Certified correlations of the spin-½ Heisenberg distorted diamond chain

Each cell n ∈ ℤ has spins aₙ, bₙ and cₙ of length ½ (ħ = 1), and

H = Σₙ [aₙ·bₙ + cₙ·aₙ₊₁ + 1.5 bₙ·cₙ + 0.5 (aₙ·cₙ + bₙ·aₙ₊₁)].

Bound the mean of O = aₙ·cₙ, averaged over n, in every ground state, and then other correlations.

Bounds, including those on probabilities, are rounded outwards (lower ones down, upper ones up). Widths and probabilities come from the printed bounds.

The spectrum of O runs from −0.75 to 0.25. A matrix-product state of bond dimension χ = 48 has energy at most U = −1.3893 per cell. A ground state of H is a trial state for H + tΣₙO, so if that operator's energy is at least L(t), then t⟨O⟩ ≥ L(t) − U.

For t = 0.5, that operator is the sum of the translates of

K = 0.8 a₁·b₁ + 0.2 a₂·b₂ + c₁·a₂ + 1.5 b₁·c₁ + a₁·c₁ + 0.5 b₁·a₂.

The sectors of K begin at −1.3692 for total spin ½, −1.160 for 3/2 and 1.25 for 5/2. So ⟨O⟩ ≥ (−1.370 + 1.3893)/0.5 ≥ 0.038.

Averaged over translations, any state's density matrix on the consecutive sites a₁, b₁, c₁, a₂, b₂, c₂, a₃, b₃, c₃, a₄, b₄ (written a₁…b₄) has equal marginals on its first and last eight spins. Minimizing the energy over all such matrices, at round values of t picked with hindsight from the optimization below, gives:

t | L(t) | ⟨O⟩
−1 | −1.607 | ≤ 0.218
−0.5 | −1.498 | ≤ 0.218
−0.2 | −1.4379 | ≤ 0.243
0.2 | −1.3699 | ≥ 0.097
0.5 | −1.340 | ≥ 0.098
1 | −1.410 | ≥ −0.021

With t optimized for each side, and shown rounded, the interval closes as follows. Each row rests on separate certificates, which are not printed. At infinite t, H drops out, which leaves a bound on O alone, such as an end of its spectrum. Widths are fractions of the operator's spectral range.

best cluster tried of each length, by L(0) | L(0) | best t (lower, upper) | ⟨O⟩ | width | time
a₁…a₂ | −1.559 | 0.688, −∞ | −0.184 to 0.25 | 43% | 0.2 s
a₁…b₂ | −1.440 | 0.519, −9.6 | 0.044 to 0.25 | 21% | 0.04 s
a₁…c₂ | −1.440 | 0.519, −9.6 | 0.044 to 0.25 | 21% | 0.05 s
a₁…a₃ | −1.416 | 0.4472, −1.37 | 0.077 to 0.233 | 16% | 0.08 s
a₁…b₃ | −1.415 | 0.46, −1.26 | 0.085 to 0.231 | 15% | 0.1 s
a₁…c₃ | −1.407 | 0.385, −0.91 | 0.096 to 0.220 | 12% | 0.2 s
b₁…b₄ | −1.406 | 0.376, −0.94 | 0.100 to 0.223 | 12% | 0.5 s
a₁…b₄ | −1.402 | 0.339, −0.70 | 0.109 to 0.216 | 11% | 2 s

Without any U, a₁…b₄ allows −0.75 to 0.25; with U = −0.635 (χ = 1), −0.684 to 0.25; with U = −1.345 (χ = 2), 0.014 to 0.244; with U = −1.3864 (χ = 4), 0.101 to 0.220.

The same method bounds other means. The last two columns, from the density matrix that gives L(0) and from the trial state, are uncertified.

operator | spectral range | proved on a₁…b₄ | width | at L(0) | trial state
aₙ·bₙ | 1 | −0.486 to −0.345 | 14% | −0.419 | −0.407
bₙ·cₙ | 1 | −0.569 to −0.410 | 16% | −0.491 | −0.493
aₙ·cₙ | 1 | 0.109 to 0.216 | 11% | 0.172 | 0.165
cₙ·bₙ₊₁ | 1 | 0.070 to 0.184 | 11% | 0.133 | 0.124
aₙ·aₙ₊₁ | 1 | −0.269 to −0.070 | 20% | −0.169 | −0.149
bₙ·bₙ₊₁ | 1 | −0.181 to −0.038 | 14% | −0.108 | −0.095
aₙ·bₙ₊₁ | 1 | 0.033 to 0.141 | 11% | 0.091 | 0.075
bₙ·cₙ₊₁ | 1 | 0.029 to 0.129 | 10% | 0.082 | 0.068
aₙ·cₙ₊₁ | 1 | −0.181 to −0.014 | 17% | −0.097 | −0.072

These averages over n have consequences. The spins aₙ and bₙ are entangled for at least some n, as −0.345 < −0.25, the limit for separable states, and form a singlet with mean probability 59.5 to 73.6%. The spins bₙ and cₙ are entangled for at least some n, as −0.41 < −0.25, and form a singlet with mean probability 66.0 to 81.9%. The term 0.5 aₙ·cₙ has a positive mean energy, at least 0.054.